Bounds without integrals for a particle on the 4-sphere

(a) A particle on the unit 4-sphere has H = −∇² + V with V = −2 cos θ − 6 cos²θ (ħ²/2m = 1), where θ is the angle from a pole. E₀ is its lowest energy. Enclose E₀ between the extremes of local energies.
(b) As in (a), with V = −4 cos θ − 6 cos²θ.

(a) The ground state has no node, so work among functions of θ alone. Here ∇²ψ = ψ″ + 3ψ′ cot θ, with weight sin³θ. With c = cos θ ∈ [−1, 1], V = −6c² − 2c.

The positive function φ = exp(−∫W dθ) has the local energy U = Hφ/φ = V + div W − W², where div W = W′ + 3W cot θ. Barta's inequality gives E₀ ≥ inf U. If φ has finite energy, its energy is an average of U, so E₀ ≤ sup U too.

With W = (bc + a) sin θ, U = b²c⁴ + 2abc³ + (a² − b² + 5b − 6)c² + (−2ab + 4a − 2)c − a² − b, and inf U is largest near a = 0.644 and b = 1.13. For W = (6c/5 + 3/5) sin θ,
  div W = 6c² + 12c/5 − 6/5 and W² = −36c⁴/25 − 36c³/25 + 27c²/25 + 36c/25 + 9/25
  U = 36c⁴/25 + 36c³/25 − 27c²/25 − 26c/25 − 39/25
  U + 21/10 = (36/25)(c² + c/2 − 7/12)² + (1/5)(c − 1/2)² + c²/25 ≥ 0
so E₀ ≥ −21/10 = −2.1.

The same form can make sup U small instead. For W = (3c/5 + 1) sin θ,
  div W = 3c² + 4c − 3/5 and W² = −9c⁴/25 − 6c³/5 − 16c²/25 + 6c/5 + 1
  U = 9c⁴/25 + 6c³/5 − 59c²/25 + 4c/5 − 8/5
  −38/25 − U = −9c⁴/25 − 6c³/5 + 59c²/25 − 4c/5 + 2/25 = (c − 1/5)²[(1 − c)(9c/25 + 213/125) + 859/6875] + (54/6875)(c − 14/15)² ≥ 0
so E₀ ≤ −38/25 = −1.52. Here φ is smooth and bounded.

So −2.10 ≤ E₀ ≤ −1.52, a gap of 9.3% of the zero-point energy (6.24). Numerically (uncertified) E₀ ≈ −1.758. On the same scale the lower bound misses it by 5.5%, and the upper by 3.8%.

(b) With c = cos θ ∈ [−1, 1], V = −6c² − 4c.

With W = (bc + a) sin θ, U = b²c⁴ + 2abc³ + (a² − b² + 5b − 6)c² + (−2ab + 4a − 4)c − a² − b, and inf U is largest near a = 1.11 and b = 0.882. For W = (9c/10 + 11/10) sin θ,
  div W = 9c²/2 + 22c/5 − 9/10 and W² = −81c⁴/100 − 99c³/50 − 2c²/5 + 99c/50 + 121/100
  U = 81c⁴/100 + 99c³/50 − 11c²/10 − 79c/50 − 211/100
  U + 59/20 = (c − 3/5)²[(c + 1)(81c/100 + 1071/500) + 11/1250] + (4107/62500 − 193c/3125) ≥ 0
so E₀ ≥ −59/20 = −2.95.

The same form can make sup U small instead. For W = (3c/8 + 3/2) sin θ,
  div W = 15c²/8 + 6c − 3/8 and W² = −9c⁴/64 − 9c³/8 − 135c²/64 + 9c/8 + 9/4
  U = 9c⁴/64 + 9c³/8 − 129c²/64 + 7c/8 − 21/8
  −5/2 − U = −9c⁴/64 − 9c³/8 + 129c²/64 − 7c/8 + 1/8 = (1 − c)[(9/8)(c − 1/3)² + (9/64)c²(c + 1)] ≥ 0
so E₀ ≤ −5/2 = −2.5. Here φ is smooth and bounded.

So −2.95 ≤ E₀ ≤ −2.50, a gap of 6.1% of the zero-point energy (7.39). Numerically (uncertified) E₀ ≈ −2.608. On the same scale the lower bound misses it by 4.6%, and the upper by 1.5%.